Josephson array at offset charge 1/5 on the triangular lattice: moment bootstrap

On the infinite triangular lattice, each site has a phase θ and an integer charge n = −i∂/∂θ. A site has 6 neighbours. With ν = n − 1/5 and θ_ij = θ_i − θ_j,
H = ½ Σ ν_i² − (1/3) Σ_⟨ij⟩ cos θ_ij.
Bound the ground-state energy per site, e.

Bounds and proved ranges are rounded outwards (lower ends down, upper ends up). Gaps come from the rounded bounds.

A first lower bound is an uncertainty relation. Let C + iS = (1/3) Σ_j exp i(θ − θ_j) around a site, so that C² + S² ≤ 4. For A = ν − i(0.4)S, A†A ≥ 0 reads ν² ≥ 0.4C − 0.16S². A site's energy is at least ½ν² − ½C ≥ 0.08C² − 0.3C − 0.32, so e ≥ −0.60125. Using instead ν² ≥ 0.04 and C ≤ 2 gives −0.98.

Trial states give the upper bounds −0.3560 from a mean-field product with ⟨n⟩ = 0.19 and |⟨exp iθ⟩| = 0.79; −0.3622 from a product of clusters of 4 sites.

The bootstrap works with the moments of a large periodic lattice's ground state, which stays a ground state when averaged over the space group, complex conjugation and the global phase. Let 1 be a neighbour of site 0, with a prime for another such neighbour, and average over the choices. Products are Weyl-ordered. Then
e = ½⟨ν²⟩ − ⟨cos(θ₀ − θ₁)⟩.
Minimizing this under constraints that the ground state obeys gives a lower bound. For any operators O, the matrix ⟨O†O′⟩ is positive (positivity), and ⟨[H, O]⟩ = 0 (stationarity). As no O can lower the energy, the matrix G(O, O′) = ½⟨O†[H, O′] + O′†[H, O]⟩ is positive too (stability). For example,
⟨[H, ν₀ exp i(θ₀ − θ₁)]⟩ = −1/6 − (5/6)⟨cos(θ₁ − θ₁′)⟩ − ⟨ν₀ν₁ cos(θ₀ − θ₁)⟩ + ⟨ν₀² cos(θ₀ − θ₁)⟩ + (1/6)⟨cos(2θ₀ − 2θ₁)⟩ + (5/6)⟨cos(2θ₀ − θ₁ − θ₁′)⟩ = 0
G(exp(iθ), exp(iθ)) = 1/2 + ⟨ν⟩
G(exp(−iθ), exp(−iθ)) = 1/2 − ⟨ν⟩
G(exp i(θ₀ − θ₁), exp i(θ₀ − θ₁)) = 1

The first rung is positivity for the operators 1, ν₀, and ν_j and exp ±iθ_0j for the 6 neighbours j of site 0. Later rungs add stationarity and stability, which grow with the moments in use, and these groups of operators (not counting any that the first rung has):
phases (19 operators): exp iθ within two steps
far (60 operators): ν and exp iθ_ij on bonds with an end within one step
two-step (54 operators): exp iθ_ik for two-step paths ijk that contain site 0
doubles (12 operators): exp 2iθ_ij on bonds at site 0
kicks (76 operators): exp iθ_i times 1, ν_i, ν_j or exp iθ_ij, and adjoints, on the same bonds
currents (24 operators): ν_i exp ±iθ_ij there
integers: ⟨O†N(N − 1)O′⟩ is positive for phase factors O, as N = n₀ or n₀ + n_j is a whole number
Each dual certificate is checked in interval arithmetic. Its residual is controlled by a priori bounds from ⟨ν²⟩ ≤ 2.1, which holds because e is at most the energy of n = 0.

Each row keeps the earlier constraints. Where there was a choice, the first column shows the gap that each candidate would leave, and the best was taken. Gaps to −0.3622 are relative to the best trial state's gain over the state n = 0, which is 0.02 + 0.3622 = 0.3822.
gap if added | added | moments | largest matrix | e ≥ | gap | seconds (other candidates excluded)
– | first rung | 16 | 20 | −0.4833 | 32% | 0.02
phases 32%, far 28%, two-step 25%, doubles 20%, kicks 16%, currents 16%, integers 32%, stationarity 32%, stability 32% | kicks | 56 | 38 | −0.4229 | 16% | 0.06
phases 16%, far 14%, two-step 15%, doubles 16%, currents 16%, integers 16%, stationarity 16%, stability 16% | far | 103 | 80 | −0.4153 | 14% | 0.2
phases 14%, two-step 14%, doubles 14%, currents 12%, integers 14%, stationarity 13%, stability 14% | currents | 154 | 104 | −0.4086 | 12% | 0.2
phases 12%, two-step 11%, doubles 10%, integers 12%, stationarity 11%, stability 12% | doubles | 185 | 116 | −0.4016 | 10% | 0.5
phases 10%, two-step 9.7%, integers 10%, stationarity 10%, stability 10% | two-step | 304 | 158 | −0.3992 | 9.7% | 1
phases 9.7%, integers 9.7%, stationarity 9.6%, stability 9.7% | stationarity | 304 | 158 | −0.3989 | 9.6% | 0.9
phases 9.6%, integers 9.6%, stability 9.6% | integers | 666 | 158 | −0.3988 | 9.6% | 1
phases 9.6%, stability 9.6% | phases | 666 | 158 | −0.3988 | 9.6% | 2
– | stability | 726 | 158 | −0.3988 | 9.6% | 2
The last rung has 33 stationarity equations. Its gap is 13% without currents, 11% without far, 10% without doubles, 10% without two-step, 9.7% without stationarity and still 9.6% without any one of integers, stability, kicks or phases.

Some optimal moments of the first and last rungs follow. They are uncertified, and quantities at an optimum use their unrounded values. Extremizing a moment on the last rung, with the energy held below the best trial state's, proves a range for it. A dash marks a first-rung moment that isn't in e.
moment | first rung | last rung | proved range
⟨ν⟩ | – | −0.003 | −0.13 to 0.15
⟨ν²⟩ | 0.39 | 0.51 | 0.43 to 0.67
⟨cos(θ₀ − θ₁)⟩ | 0.68 | 0.66 | 0.57 to 0.70
⟨ν₀ν₁⟩ | – | −0.07 | −0.13 to 0.02
⟨cos(2θ₀ − 2θ₁)⟩ | – | 0.18 | 0.11 to 0.22
The mean charge ⟨n⟩ = ⟨ν⟩ + 1/5 is strictly between 0 and 1, which excludes a Mott insulator of integer filling. In all, −0.3988 ≤ e ≤ −0.3622. Fitted to the last rung's moments, the operator A ≈ ν₀ + 0.0027 − 0.28i Σ_j sin θ_0j + 0.033i Σ_j sin 2θ_0j has ⟨A†A⟩ = 0.0073 before rounding, against 0.51 for its first term alone, so its square is a nearly tight constraint.

With kicks, far, currents, doubles and two-step added, at other Josephson couplings:
factor | e ≥ | trial state's e | ⟨ν⟩
1/4 | −0.020 | 0.010 | −0.25 to 0.25
1/2 | −0.111 | −0.076 | −0.27 to 0.27
2 | −1.111 | −1.073 | −0.28 to 0.28
4 | −2.710 | −2.643 | −0.37 to 0.37